Exactly solvable pieces for the spin-1 Heisenberg model on the pyrochlore lattice

Spins 1 sit on the infinite pyrochlore lattice (corner-sharing tetrahedra). Its 3D cell has four sites (A1 to A4), and A2(0,0,−1) is A2 shifted by (0,0,−1) cells. Each cell's twelve bonds are equivalent, with J = 1: A1–A2, A1–A2(0,0,−1), A1–A3, A1–A3(1,0,0), A1–A4, A1–A4(0,1,0), A2–A3, A2–A3(1,0,1), A2–A4, A2–A4(0,1,1), A3–A4, A3–A4(−1,1,0).
H = Σ J Sᵢ·Sⱼ counts each bond once, with ħ = 1. Bound the ground-state energy per site, e.

Decimal bounds are rounded outwards (lower ones down, upper ones up). Gaps and percentages come from the printed numbers.

Let c be the mean of ⟨S·S⟩ over the bonds. There are 3 bonds per site, so e = 3c. An operator inequality on a small piece, averaged over its symmetry copies, constrains c in any state. Minimizing e under such constraints gives a lower bound. A piece's sites are numbered as listed, and a sum of spins shares its letter with its quantum number.

Single bonds allow −2 ≤ c ≤ 1, so e ≥ −6, with the optimum c = −2.

Stars.
(a) On the six-arm star {A1, A2, A3, A4, A2(0,0,−1), A3(1,0,0), A4(0,1,0)}, K = S₂+…+S₇ and T = S₁+K give S₁·K = (1/2)T(T+1) − (1/2)K(K+1) − 1, with minimum −7 at (K, T) = (6, 5) (next −6 at (5, 4), then −5 at (4, 3)). Its six bonds give 6c ≥ −7, which the last optimum's −12 violates.
By (a), e = (1/2)(6c) ≥ −7/2, now at c = −7/6.

Simplices.
(b) On the tetrahedron {A1, A2, A3, A4}, T = S₁+S₂+S₃+S₄ gives S₁·S₂ + S₁·S₃ + S₁·S₄ + S₂·S₃ + S₂·S₄ + S₃·S₄ = (1/2)T(T+1) − 4, with minimum −4 at T = 0 (next −3 at 1, then −1 at 2). Its six bonds give 6c ≥ −4, which the last optimum's −7 violates.
By (b), e = (1/2)(6c) ≥ −2, now at c = −2/3.

Complete multipartite pieces.
(c) On the square {A1, A2, A3, A4} (opposite corners first), K = S₁+S₂, L = S₃+S₄ and T = K+L give K·L = (1/2)T(T+1) − (1/2)L(L+1) − (1/2)K(K+1), with minimum −6 at (K, L, T) = (2, 2, 0) (next −5 at (2, 2, 1)). Its four bonds give 4c ≥ −6, which the last optimum's −8/3 satisfies.
They gain nothing, as c = −2/3 still satisfies the one inequality kept for these pieces.

Pieces with weighted inner bonds.
(d) On the 7-site piece {A1, A2, A3, A4, A2(0,0,−1), A3(1,0,0), A4(0,1,0)}, K = S₂+S₃+S₄, L = S₅+S₆+S₇, M = K+L and T = S₁+M give 2S₁·M + S₅·S₆ + S₅·S₇ + S₆·S₇ + S₂·S₃ + S₂·S₄ + S₃·S₄ = T(T+1) − M(M+1) + (1/2)L(L+1) + (1/2)K(K+1) − 8, with minimum −10 at (K, L, M, T) = (1, 1, 2, 1), (1, 2, 3, 2) and (2, 2, 4, 3) (next −9), up to swapping like groups of sites. Its twelve bonds, counted with their weights, give 18c ≥ −10, which the last optimum's −12 violates.
By (d), e = (1/6)(18c) ≥ −5/3, now at c = −5/9.

Trial states give upper bounds.
Put A3 and A4 down and A1 and A2 up in every cell. Then 8 of 12 bonds are antiparallel, so c = −1/3 and e ≤ −1.
On each antiparallel bond, with i up and j down, now apply exp(−2iθ SˣᵢSʸⱼ), and write s = sin θ, u = cos θ. These gates commute, and a partner of spin S shortens a site's mean spin by u^(2S). Summing 2S over a site's partners gives m = 8. With g = uᵐ⁻¹, a gated bond's ⟨S·S⟩ is multiplied by gᵢgⱼ + s(gᵢ + gⱼ), and any other's by u^(2S) for each partner that its ends don't share:
  c = (1/3)u⁸ − (2/3)u¹⁴ − (4/3)su⁷
At s = 0.18, c ≈ −0.45108 and e ≤ −1.3532.
Or isolate the bonds {A1, A2} and {A3, A4}, repeated in every cell. Rotation-averaged ground states make all other bonds vanish. So e ≤ (−2 × 2)/4 = −1.

Each row keeps the pieces above it, except in the last column. Gaps run from the exact fractions above to the −1.3532 of the gated state, relative to its magnitude.
pieces added | inequalities kept for these pieces (the strongest for each left side) | e ≥ | gap | e ≥ from these and single bonds
single bonds | 2 | −6.0000 | 343% | −6.0000
stars | 1 | −3.5000 | 159% | −3.5000
simplices | 1 | −2.0000 | 48% | −2.0000
complete multipartite pieces | 1 | −2.0000 | 48% | −4.5000
pieces with weighted inner bonds | 2 | −1.6667 | 23% | −1.6667
The last column also rests on:
  for complete multipartite pieces, e = (3/4)(4c) ≥ −9/2
Of the inequalities kept in all rows together, one isn't printed above, as no bound in the table needs it.

So −1.6667 ≤ e ≤ −1.3532.